Anticommuting sets for the XY model on a graph of six sites and seven bonds

Each site has a spin ½ with Pauli matrices X, Y, Z, and a string is a product of these. Enclose the lowest eigenvalue E₀ of
  (a) H = −X₁X₂ − 2X₂X₃ − 2X₂X₄ − X₃X₄ − 4X₃X₅ − 4X₄X₅ − 2X₅X₆ − 3Y₁Y₂ − Y₂Y₃ − Y₂Y₄ − Y₃Y₄ − Y₃Y₅ − Y₄Y₅ − 3Y₅Y₆
  (b) H = −3X₁X₂ − 3X₂X₃ − 3X₂X₄ − 3X₃X₄ − 3X₃X₅ − 3X₄X₅ − 3X₅X₆ − Y₁Y₂ − Y₂Y₃ − Y₂Y₄ − Y₃Y₄ − Y₃Y₅ − Y₄Y₅ − Y₅Y₆

Bounds are rounded outwards (lower ones down, upper ones up). Percentages come from the rounded numbers as printed.

(a) Giving each term its own lowest eigenvalue, E₀ ≥ −27. These terms anticommute:
  X₁X₂ with Y₂Y₃, Y₂Y₄
  X₂X₃ with Y₁Y₂, Y₂Y₄, Y₃Y₄, Y₃Y₅
  X₂X₄ with Y₁Y₂, Y₂Y₃, Y₃Y₄, Y₄Y₅
  X₃X₄ with Y₂Y₃, Y₂Y₄, Y₃Y₅, Y₄Y₅
  X₃X₅ with Y₂Y₃, Y₃Y₄, Y₄Y₅, Y₅Y₆
  X₄X₅ with Y₂Y₄, Y₃Y₄, Y₃Y₅, Y₅Y₆
  X₅X₆ with Y₃Y₅, Y₄Y₅
A sum Σ aP of mutually anticommuting strings squares to Σ a², so it is at least −√(Σ a²). Splitting the terms into such groups,
  −X₁X₂ − Y₂Y₃ ≥ −√(1 + 1) = −√2
  −3Y₁Y₂ − 2X₂X₃ ≥ −√(9 + 4) = −√13
  −2X₂X₄ − Y₃Y₄ ≥ −√(4 + 1) = −√5
  −X₃X₄ − Y₂Y₄ ≥ −√(1 + 1) = −√2
  −4X₃X₅ − Y₄Y₅ ≥ −√(16 + 1) = −√17
  −4X₄X₅ − 3Y₅Y₆ ≥ −√(16 + 9) = −5
  −Y₃Y₅ − 2X₅X₆ ≥ −√(1 + 4) = −√5
and E₀ ≥ −5 − 2√2 − 2√5 − √13 − √17 ≥ −20.0293.

Putting a = ⟨P⟩ gives Σ⟨P⟩² ≤ 1 on any such set. These inequalities can be added with weights, even where the sets overlap. The weighted sets
  4 × {X₂X₃, Y₁Y₂}
  2 × {X₁X₂, Y₂Y₃}
  4 × {X₂X₄, Y₁Y₂}
  1 × {X₃X₄, Y₂Y₃}
  1 × {X₃X₄, Y₂Y₄}
  3 × {X₃X₅, Y₃Y₄}
  2 × {X₄X₅, Y₂Y₄}
  2 × {X₄X₅, Y₃Y₅}
  1 × {X₅X₆, Y₃Y₅}
  3 × {X₅X₆, Y₄Y₅}
  5 × {X₃X₅, Y₅Y₆}
  4 × {X₄X₅, Y₅Y₆}
add up to 2⟨X₁X₂⟩² + 4⟨X₂X₃⟩² + 4⟨X₂X₄⟩² + 2⟨X₃X₄⟩² + 8⟨X₃X₅⟩² + 8⟨X₄X₅⟩² + 4⟨X₅X₆⟩² + 8⟨Y₁Y₂⟩² + 3⟨Y₂Y₃⟩² + 3⟨Y₂Y₄⟩² + 3⟨Y₃Y₄⟩² + 3⟨Y₃Y₅⟩² + 3⟨Y₄Y₅⟩² + 9⟨Y₅Y₆⟩² ≤ 32. By Cauchy–Schwarz, with each squared coupling divided by its coefficient in that sum,
  ⟨H⟩² ≤ 32·(1/2 + 4/4 + 4/4 + 1/2 + 16/8 + 16/8 + 4/4 + 9/8 + 1/3 + 1/3 + 1/3 + 1/3 + 1/3 + 9/9) = 1132/3,
so E₀ ≥ −19.4251.

For an upper bound, take these blocks side by side (unnormalized, with Z = 1 on ↑):
  2|↑↑↑⟩ − 3|↑↑↓⟩ − 5|↑↓↑⟩ + 5|↑↓↓⟩ − 5|↓↑↑⟩ + 5|↓↑↓⟩ + 3|↓↓↑⟩ − 2|↓↓↓⟩ on sites 1, 2 and 3, with ⟨X₂⟩ = −50/63, ⟨Y₂⟩ = ⟨Y₃⟩ = 0, ⟨X₃⟩ = −62/63, ⟨X₁X₂⟩ = 62/63, ⟨Y₁Y₂⟩ = 38/63, ⟨X₂X₃⟩ = 50/63, ⟨Y₂Y₃⟩ = 10/63
  3|↑↑↑⟩ − 5|↑↑↓⟩ − 5|↑↓↑⟩ + 4|↑↓↓⟩ − 4|↓↑↑⟩ + 5|↓↑↓⟩ + 5|↓↓↑⟩ − 3|↓↓↓⟩ on sites 4, 5 and 6, with ⟨X₄⟩ = −74/75, ⟨Y₄⟩ = ⟨Y₅⟩ = 0, ⟨X₅⟩ = −14/15, ⟨X₄X₅⟩ = 14/15, ⟨Y₄Y₅⟩ = 2/15, ⟨X₅X₆⟩ = 74/75, ⟨Y₅Y₆⟩ = 26/75
A term's mean is the product of its parts' means in the blocks. This gives ⟨H⟩ = −62/63 − 2·(50/63) − 2·(−50/63)·(−74/75) − (−62/63)·(−74/75) − 4·(−62/63)·(−14/15) − 4·(14/15) − 2·(74/75) − 3·(38/63) − 10/63 − 2/15 − 3·(26/75) ≤ −17.6308.

Hence −19.4251 ≤ E₀ ≤ −17.6308, a gap of 10% of the trial energy's depth below the spectrum's mean (at 0). Numerically (uncertified) E₀ ≈ −18.2475, so the lower bound has 66% of the slack. In the numerical ground state the sets have Σ⟨P⟩² ≈ 0.97, 0.96, 0.97, 0.92, 0.92, 0.87, 0.81, 0.79, 0.97, 0.97, 0.95, 0.95. Equality in the bound would need, among other things, ⟨Y₃Y₅⟩ ≈ 0.55, ⟨Y₄Y₅⟩ ≈ 0.55 and ⟨Y₂Y₃⟩ ≈ 0.55, where that state has 0.22, 0.22 and 0.25.

(b) Term by term, E₀ ≥ −28. Grouping the terms,
  −3X₁X₂ − Y₂Y₃ ≥ −√(9 + 1) = −√10
  −Y₁Y₂ − 3X₂X₄ ≥ −√(1 + 9) = −√10
  −3X₂X₃ − Y₃Y₄ ≥ −√(9 + 1) = −√10
  −3X₃X₄ − Y₂Y₄ ≥ −√(9 + 1) = −√10
  −3X₃X₅ − Y₄Y₅ ≥ −√(9 + 1) = −√10
  −3X₄X₅ − Y₅Y₆ ≥ −√(9 + 1) = −√10
  −Y₃Y₅ − 3X₅X₆ ≥ −√(1 + 9) = −√10
and E₀ ≥ −7√10 ≥ −22.1360.

For an upper bound, take these blocks side by side:
  4|↑↑⟩ − 5|↑↓⟩ − 5|↓↑⟩ + 4|↓↓⟩ on sites 1 and 2, with ⟨X₂⟩ = −40/41, ⟨Y₂⟩ = 0, ⟨X₁X₂⟩ = 1, ⟨Y₁Y₂⟩ = 9/41
  4|↑↑↑⟩ − 5|↑↑↓⟩ − 5|↑↓↑⟩ + 5|↑↓↓⟩ − 5|↓↑↑⟩ + 5|↓↑↓⟩ + 5|↓↓↑⟩ − 4|↓↓↓⟩ on sites 3, 4 and 5, with ⟨X₃⟩ = ⟨X₄⟩ = ⟨X₅⟩ = −90/91, ⟨Y₃⟩ = ⟨Y₄⟩ = ⟨Y₅⟩ = 0, ⟨X₃X₄⟩ = ⟨X₃X₅⟩ = ⟨X₄X₅⟩ = 90/91, ⟨Y₃Y₄⟩ = ⟨Y₃Y₅⟩ = ⟨Y₄Y₅⟩ = 10/91
  |↑⟩ − |↓⟩ on site 6, with ⟨X₆⟩ = −1, ⟨Y₆⟩ = 0
This gives ⟨H⟩ = −3 − 3·(−40/41)·(−90/91) − 3·(−40/41)·(−90/91) − 3·(90/91) − 3·(90/91) − 3·(90/91) − 3·(−90/91)·(−1) − 9/41 − 10/91 − 10/91 − 10/91 ≤ −21.2066.

Hence −22.1360 ≤ E₀ ≤ −21.2066, a gap of 4.4% of the trial energy's depth below the spectrum's mean (at 0). Numerically E₀ ≈ −21.4384, so the lower bound has 75% of the slack.